Spin-polarized electrons in the n = 2 Landau level at ν = 3/5 with finite-thickness Coulomb repulsion: bounds in the thermodynamic limit

Spin-polarized electrons are restricted to the n = 2 Landau level of the infinite plane, at filling ν = 3/5. In units of the magnetic length ℓ and e²/ℓ, the potential's Fourier transform is 2πf(q)/q with f = (8 + 18 q + 12 q²)/[8(1 + 2 q)³], the level's form factor is F(q) exp(−q²/4) with F = 1 − q² + (1/8) q⁴, and a uniform background cancels the q = 0 term. Bound e, the least energy per particle of a translation-invariant state.

Bounds are rounded outwards (lower ones down, upper ones up). Gaps come from the printed numbers.

A full level has the exchange energy −X, with X = ½∫ f F² exp(−q²/2) dq ≈ 0.141190 (rounded up), and uniform Hartree–Fock has e₀ = −νX ≈ −0.08471. Fourier components b_G of the local filling add Σ b_G² U(G)/(2ν), where U is the direct minus the exchange potential. These periodic states (the crystals are triangular), averaged over translations, bound e from above. Each shows its first shells with |b_G| > 0.002, with U at the unrounded G, and r collects the other shells and the rounding.
Stripes of wave number 1, G ≈ 1.00, 2.00, 3.00: e₀ + (5/6)·[2·0.303²·(−0.256) + 2·0.094²·(−0.230) + 2·0.062²·(−0.214) + r] ≤ −0.131, with r ≈ −0.003.
Hole crystal, G ≈ 1.70, 2.95, 3.41: e₀ + (5/6)·[6·0.193²·(−0.233) + 6·0.048²·(−0.215) + 6·0.018²·(−0.206) + r] ≤ −0.130, with r ≈ −8×10⁻⁵.
Two-hole bubbles, G ≈ 1.20, 2.09, 2.41: e₀ + (5/6)·[6·0.177²·(−0.250) + 6·0.012²·(−0.230) + 6·0.042²·(−0.226) + r] ≤ −0.13311, with r ≈ −0.0085.
Three-hole bubbles, G ≈ 0.98, 1.70, 1.97: e₀ + (5/6)·[6·0.174²·(−0.255) + 6·0.019²·(−0.233) + 6·0.047²·(−0.231) + r] ≤ −0.13355, with r ≈ −0.00872.

The pair projector on relative angular momentum m has the Fourier transform 4π L_m(q²) exp(−q²/2), with Laguerre's L_m. A positive-definite interaction costs at least its Hartree energy less its self-energy, which for that projector is ν − (−1)^m per particle. Pairs with even m don't occur, so their energies can be changed freely, and the others can be lowered. So add any pair energies w_m with w_m ≤ 0 for odd m and P(q) = f F² + 2q Σ w_m L_m(q²) ≥ 0 for q ≥ 0. As hole pairs can't be negative, the number of pairs per particle at each odd m is also at least 2(2ν − 1)/ν = 2/3. Then e ≥ −X − (2/5) Σ_even w_m + (14/15) Σ_odd w_m.
With w₀, …, w₆ = −0.003, 0, −0.0019, −0.0003, −0.0027, −0.0005, 0.0001, Σ w_m L_m(x) = −0.0083 + 0.0174 x − 0.0225 x²/2! + 0.0141 x³/3! − 0.0037 x⁴/4! − 0.0001 x⁵/5! + 0.0001 x⁶/6!, at x = q². An exact root count shows P ≥ 0, with local minima of 0.00028 at q ≈ 1.08 and 0.0036 at q ≈ 2.63. So e ≥ −0.14119 + (−2/5)·(−0.0075) + (14/15)·(−0.0008) ≥ −0.13894.

The table gives the best such bound, with w_m to six places, as more m are used, so its rows are separate certificates that can beat the more coarsely rounded working above. It also describes the dual optimum (uncertified): the rings where P = 0, which carry all its structure factor, and its pairs per particle in each channel, which would be 6/5 without correlations.
m ≤ | e ≥ | gap | first rings, q | pairs, m = 1, 3, … | time
0 | −0.14119 | 16% | – | – | 50 ms
2 | −0.14119 | 16% | – | – | 0.1 s
4 | −0.14119 | 16% | – | – | 0.1 s
6 | −0.13876 | 11% | 1.08, 2.65, 3.92 | 1.26, 0.67, 0.67 | 0.3 s
8 | −0.13870 | 11% | 1.09, 2.62, 3.74 | 1.25, 0.67, 0.67, 1.96 | 0.2 s
12 | −0.13870 | 11% | 1.09, 2.61, 3.70 | 1.25, 0.67, 0.67, 2.00 | 0.3 s
20 | −0.13870 | 11% | 1.09, 2.61, 3.60 | 1.25, 0.67, 0.67, 2.00 | 0.6 s
32 | −0.13870 | 11% | 1.09, 2.61, 3.61 | 1.25, 0.67, 0.67, 2.02 | 0.9 s
So −0.13870 ≤ e ≤ −0.13355, with the lower bound from the row m ≤ 8, whose own certificate isn't printed. Gaps are shares of e₀ − (−0.13355) = 0.04884, and include the trial state's error.

Other fillings, with m ≤ 20:
ν | e ≥ | e ≤ | best state tried
1/6 | −0.13189 | −0.12589 | electron crystal
1/4 | −0.13432 | −0.12716 | two-electron bubbles
1/3 | −0.13624 | −0.12906 | two-electron bubbles
2/5 | −0.13746 | −0.12973 | three-electron bubbles
1/2 | −0.13831 | −0.13090 | three-electron bubbles